Three-spin clusters in a Heisenberg magnet on an infinite decorated chain of three sites per cell

Site i has spin sᵢ and spin vector Sᵢ (ħ = 1). H is the sum of h over all shifts of the site numbers by multiples of 3. Enclose the ground-state energy per cell, e₀, for
  (a) h = S₁·S₂ + S₁·S₄ + S₁·S₅ + S₂·S₃ + S₂·S₄ + S₃·S₄, with all spins 1/2
  (b) h = S₁·S₂ + S₁·S₄ + 2S₁·S₅ + 4S₂·S₃ + 2S₂·S₄ + 2S₃·S₄, with all spins 1/2
  (c) h = 2S₁·S₂ + 2S₁·S₄ + S₁·S₅ + 3S₂·S₃ + 3S₂·S₄ + 3S₃·S₄, with all spins 1/2
  (d) h = 3S₁·S₂ + 2S₁·S₄ + 2S₁·S₅ + 3S₂·S₃ + 2S₂·S₄ + 2S₃·S₄, with all spins 1/2

Bounds are rounded outwards (lower ones down, upper ones up). Percentages come from the rounded numbers as printed.

(a) Giving each term its own lowest eigenvalue, e₀ ≥ −9/2. On the doublets of three spins ½, the swaps 2Sᵢ·Sⱼ + ½ act as reflections in mirrors 60° apart. So a cluster with couplings u, v, w has the levels −(u + v + w)/4 ± R/2, with R² = u² + v² + w² − uv − uw − vw, and a quartet at (u + v + w)/4. Translates of a term count as the same term. Split h into these parts:
  S₁·S₄ + S₁·S₅ + S₄·S₅ has R² = 1 + 1 + 1 − 1 − 1 − 1 = 0, minimum −3/4
  S₂·S₃ + S₂·S₄ + S₃·S₄ has R² = 0, minimum −3/4
So e₀ ≥ −3/2 = −1.5.

For an upper bound, take the state, repeated every six sites, with
  S₄ + S₆ (spin 1) and S₅ + S₇ (spin 1) coupled to spin 0, with scalar product −2
  the singlet S₂·S₃ = −3/4
In a group of sites at its largest spin p, Sᵢ acts as sᵢ/p times the group's spin, and an inner bond gives sᵢsⱼ. A bond between separate factors of the state gives ⟨Sᵢᶻ⟩⟨Sⱼᶻ⟩. Two cells give e₀ ≤ [−3/4 − 1/2 − 1/2 − 1/2 + 1/4 − 1/2]/2 = −5/4 = −1.25.

Hence −1.5 ≤ e₀ ≤ −1.25, a gap of 20% of the trial energy's depth below the spectrum's mean (at 0). A ring of 12 sites gives −1.346 (uncertified).

(b) Term by term, e₀ ≥ −9. Split h into these parts:
  S₁·S₄ + S₁·S₅ + S₄·S₅ has R² = 0, minimum −3/4
  S₁·S₅ + 2S₅·S₆ has R² = 1 + 4 − 2 = 3, minimum −3/4 − √3/2
  2S₂·S₃ + 2S₂·S₄ + 2S₃·S₄ has R² = 4 + 4 + 4 − 4 − 4 − 4 = 0, minimum −3/2
The shared terms add up: 1 + 1 = 2 for S₁·S₅; 2 + 2 = 4 for S₂·S₃. So e₀ ≥ −3 − √3/2 ≥ −3.8661.

For an upper bound, take the state, repeated every six sites, with
  the singlets S₂·S₃ = S₄·S₇ = S₅·S₆ = −3/4
Two cells give e₀ ≤ [4·(−3/4) − 3/4 + 4·(−3/4)]/2 = −27/8 = −3.375.

Hence −3.8661 ≤ e₀ ≤ −3.375, a gap of 15% of the trial energy's depth below the spectrum's mean (at 0). A ring of 12 sites gives −3.590.

(c) Term by term, e₀ ≥ −21/2. Split h into these parts:
  S₁·S₂ + S₁·S₄ has R² = 1 + 1 − 1 = 1, minimum −1
  S₁·S₄ + S₁·S₅ + S₄·S₅ has R² = 0, minimum −3/4
  3S₂·S₃ + 3S₂·S₄ + 3S₃·S₄ has R² = 9 + 9 + 9 − 9 − 9 − 9 = 0, minimum −9/4
Here 1 + 1 = 2 for S₁·S₂, S₁·S₄. So e₀ ≥ −4.

For an upper bound, take the state, repeated every six sites, with
  S₅ + S₇ (spin 1) and S₄ + S₆ (spin 1) coupled to spin 0, with scalar product −2
  the singlet S₂·S₃ = −3/4
Two cells give e₀ ≤ [3·(−3/4) + 2·(−1/2) + 2·(−1/2) + 3·(−1/2) + 3·(1/4) + 3·(−1/2)]/2 = −13/4 = −3.25.

Hence −4 ≤ e₀ ≤ −3.25, a gap of 23% of the trial energy's depth below the spectrum's mean (at 0). A ring of 12 sites gives −3.461.

(d) Term by term, e₀ ≥ −21/2. Split h into these parts:
  S₁·S₂ + S₂·S₃ has R² = 1, minimum −1
  2S₁·S₄ + 2S₁·S₅ + 2S₄·S₅ has R² = 4 + 4 + 4 − 4 − 4 − 4 = 0, minimum −3/2
  2S₂·S₃ + 2S₂·S₄ + 2S₃·S₄ has R² = 0, minimum −3/2
Here 1 + 2 = 3 for S₁·S₂, S₂·S₃. So e₀ ≥ −4.

For an upper bound, take the state, repeated every six sites, with
  S₂ + S₄ (spin 1) and S₁ + S₃ (spin 1) coupled to spin 0, with scalar product −2
  the singlet S₅·S₆ = −3/4
Two cells give e₀ ≤ [3·(−1/2) + 2·(−1/2) + 3·(−1/2) + 2·(1/4) + 2·(−1/2) + 3·(−3/4)]/2 = −27/8 = −3.375.

Hence −4 ≤ e₀ ≤ −3.375, a gap of 19% of the trial energy's depth below the spectrum's mean (at 0). A ring of 12 sites gives −3.619.